Exactly solvable pieces for the spin-1/2 Heisenberg model on a 4/9-depleted body-centred cubic lattice, J = (1, 1, 1)

Spins 1/2 sit on an infinite body-centred cubic lattice with 4/9 of its sites removed. Its 3D cell has five sites (A1, A2, B1, B2, C), and B1(1,0,0) is B1 shifted by (1,0,0) cells. Each cell's nine bonds form three symmetry classes:
class 1, J₁ = 1: A1–B1, A1–B1(1,0,0), A1–B1(0,−1,0), A2–B2, A2–B2(−1,0,0), A2–B2(0,1,0) (making sheets)
class 2, J₂ = 1: A1–C(0,0,−1), A2–C (making three-site paths)
class 3, J₃ = 1: A1–A2 (making dimers)
H = Σ J Sᵢ·Sⱼ counts each bond once, with ħ = 1. Bound the ground-state energy per site, e.

Decimal bounds are rounded outwards (lower ones down, upper ones up). Gaps and percentages come from the printed numbers.

Let cₖ be the mean of ⟨S·S⟩ over class k. The classes have 6/5, 2/5 and 1/5 bonds per site, so e = (6/5)c₁ + (2/5)c₂ + (1/5)c₃. An operator inequality on a small piece, averaged over its symmetry copies, constrains c₁, c₂ and c₃ in any state. Minimizing e under such constraints gives a lower bound. A piece's sites are numbered as listed, and a sum of spins shares its letter with its quantum number.

Single bonds allow −3/4 ≤ c₁, c₂, c₃ ≤ 1/4, so e ≥ −27/20, with the optimum c = (−3/4, −3/4, −3/4).

Stars.
(a) On the four-arm star {A1, B1, B1(1,0,0), B1(0,−1,0), C(0,0,−1)}, K = S₂+S₃+S₄+S₅ and T = S₁+K give S₁·K = (1/2)T(T+1) − (1/2)K(K+1) − 3/8, with minimum −3/2 at (K, T) = (2, 3/2) (next −1 at (1, 1/2), then 0 at (0, 1/2)). Its bonds 1–2, 1–3, 1–4 (class 1) and 1–5 (class 2) give 3c₁ + c₂ ≥ −3/2, which the last optimum's −3 violates.
(b) On the five-arm star {A1, A2, B1, B1(1,0,0), B1(0,−1,0), C(0,0,−1)}, K = S₂+…+S₆ and T = S₁+K give S₁·K = (1/2)T(T+1) − (1/2)K(K+1) − 3/8, with minimum −7/4 at (K, T) = (5/2, 2) (next −5/4 at (3/2, 1), then −3/4 at (1/2, 0)). Its bonds 1–3, 1–4, 1–5 (class 1), 1–6 (class 2) and 1–2 (class 3) give 3c₁ + c₂ + c₃ ≥ −7/4, which the last optimum's −15/4 violates.
By (a) and (b), e = (1/5)(3c₁ + c₂) + (1/5)(3c₁ + c₂ + c₃) ≥ −3/10 − 7/20 = −13/20, now at c = (−1/3, −1/2, −1/4).

Trial states give upper bounds.
Put A2 and B1 down and A1, B2 and C up, reversing with each step along the third axis. Then 6 of 6, 2 of 2 and 1 of 1 bonds are antiparallel, so c = (−1/4, −1/4, −1/4) and e ≤ −9/20 = −0.45.
On each antiparallel bond, with i up and j down, now apply exp(−2iθ SˣᵢSʸⱼ), and write s = sin θ, u = cos θ. These gates commute, and a partner of spin S shortens a site's mean spin by u^(2S). Summing 2S over a site's partners gives m = 5 (A1, A2), 3 (B1, B2) and 2 (C). With g = uᵐ⁻¹, a gated bond's ⟨S·S⟩ is multiplied by gᵢgⱼ + s(gᵢ + gⱼ):
  c₁ = −(1/4)u⁶ − (1/4)su² − (1/4)su⁴
  c₂ = −(1/4)u⁵ − (1/4)su − (1/4)su⁴
  c₃ = −(1/4)u⁸ − (1/2)su⁴
At s = 0.27, c ≈ (−0.3198, −0.3299, −0.3007) and e ≤ −0.5758.

Each row keeps the pieces above it, except in the last column. Gaps run from the exact fractions above to the −0.5758 of the gated state, relative to its magnitude.
pieces added | inequalities kept for these pieces (the strongest for each left side) | e ≥ | gap | e ≥ from these and single bonds
single bonds | 6 | −1.3500 | 134% | −1.3500
stars | 12 | −0.6500 | 13% | −0.6500
Of the inequalities kept in all rows together, ten aren't printed above, as no bound in the table needs them.

So −0.6500 ≤ e ≤ −0.5758. The gated state leaves slack 0.2107 in (a) and 0.1600 in (b). Multiplied by 1/5 and 1/5, that is 57% and 43% of the gap of 0.0742. With e ≤ −0.5758, the inequalities above force −0.584 ≤ c₁ ≤ −0.126; −0.621 ≤ c₃ ≤ 0.121.

Varying J₂ alone also uses:
  2c₂ ≥ −1, from equal weights on the two-arm star {C, A2, A1(0,0,1)}
  3c₁ ≥ −5/4, from equal weights on the three-arm star {A1, B1, B1(1,0,0), B1(0,−1,0)}
  3c₁ + c₃ ≥ −3/2, from equal weights on the four-arm star {A1, A2, B1, B1(1,0,0), B1(0,−1,0)}
The bound is then a broken line:
J₂ | optimal c | e ≥
0 to 1 | (−5/12, −1/4, −1/4) | −11/20 − (1/10)J₂
1 to 2 | (−1/3, −1/2, −1/4) | −9/20 − (1/5)J₂